Barta's bound for the XXZ model on a wheel of 10 with spokes to alternate sites

For 11 spins 1/2, H = Σ (SᵢˣSⱼˣ + SᵢʸSⱼʸ + 0.5 SᵢᶻSⱼᶻ) over 15 bonds: 1–2, 1–10, 1–11, 2–3, 3–4, 3–11, 4–5, 5–6, 5–11, 6–7, 7–8, 7–11, 8–9, 9–10, 9–11. Bound the lowest energy E with total Sᶻ = 1/2, and the step from E to the lowest energy with Sᶻ = 3/2.

Bounds are rounded outwards (lower ones down, upper ones up) unless marked “about”. Errors and the step's range come from the printed bounds.

Rotating the sublattice {1,3,5,7,9} by π about z (Marshall) makes every exchange element −1/2, so E ≥ min Hψ/ψ for any ψ > 0 on the 462 configurations with 5 spins down. If a counts antiparallel bonds, ψ = 1 has Hψ/ψ = 1.875 − 0.75a. As a is at most 15 and averages 15×2×5×6/(11×10) = 90/11, −9.375 ≤ E ≤ −4.261.

Take ψ = tᵃ with t = 1.19. Exchanging an antiparallel bond's spins adds −½t^(the change in a) to the diagonal energy. The worst configuration at each a:
a | configurations | down spins of the worst | Hψ/ψ
15 | 1 | {1,3,5,7,9} | −1.875 − ½(10t⁻³ + 5t⁻⁶) ≥ −5.723
13 | 5 | {2,4,6,8,11} | −1.375 − ½(2t⁻¹ + 6t⁻³ + 2t⁻⁴ + 3t⁻⁶) ≥ −5.023
12 | 15 | {1,4,6,8,11} | −1.125 − ½(2t + 2t⁻¹ + 2t⁻² + 4t⁻³ + 2t⁻⁴) ≥ −5.548
11 | 15 | {1,3,6,8,11} | −0.875 − ½(2t + 2 + 4t⁻¹ + t⁻² + 2t⁻³) ≥ −5.693
10 | 61 | {1,3,5,8,11} | −0.625 − ½(2t² + 2t + 6t⁻¹) ≥ −5.753
9 | 100 | {1,3,5,7,11} | −0.375 − ½(t⁶ + 2t + 6t⁻¹) ≥ −5.506
8 | 90 | {1,2,5,7,11} | −0.125 − ½(t⁴ + t³ + t² + 3t + 2t⁻¹) ≥ −5.304
7 | 100 | {2,3,4,6,8} | 0.125 − ½(t⁶ + t³ + 2t + 3t⁻¹) ≥ −4.588
6 | 55 | {1,2,3,7,11} | 0.375 − ½(2t⁴ + 2t³ + 2t) ≥ −4.506
5 | 15 | {1,2,3,4,11} | 0.625 − ½(t³ + 2t² + t + 1) ≥ −2.729
4 | 5 | {2…6} | 0.875 − ½(2t⁴ + 2t³) ≥ −2.816
So E ≥ −5.753. Raising t worsens the row a = 10, and lowering it a = 15. Numerically, those values of a hold 17% and 5.8% of the true state's weight.

For comparison, a star of d bonds with Sᶻ = m has its lowest level at −Δ/4 − ½√((d+1)²/4 + (Δ² − 1)m²) if |m| ≤ (d − 1)/2, where Δ = 0.5 is the zz coupling. Its polarized states, at Δd/4, lie higher. H is the sum of the stars of 3 bonds around {1,3,5,7,9}, with the minima −0.125 − 4/4, so E ≥ −5×1.125 = −5.625.

The eigenvector certifies −5.02990 ≤ E ≤ −5.02989. Barta's and Rayleigh's bounds, each optimized, with parameters counted after symmetry and errors relative to that upper end:
  tᵃ (1 parameter): −5.750 (14%) and −4.885 (2.9%)
  a factor per bond and site (4 parameters): −5.413 (7.6%) and −4.966 (1.3%)
  + pairs at distance 2 (7 parameters): −5.291 (5.2%) and −5.011 (0.38%)
  + all pairs (8 parameters): −5.197 (3.3%) and −5.016 (0.28%)
Rayleigh's best t is about 1.274, and at its unrounded value Barta's bound is about −6.1.

With 4 spins down, such functions give [−4.687, −4.5067]. So by them alone the step lies between −4.687 + 5.016 = 0.329 and −4.5067 + 5.197 = 0.6903. That sector's eigenvector certifies [−4.51345, −4.51344], and the two eigenvectors narrow the difference to [0.51644, 0.51646].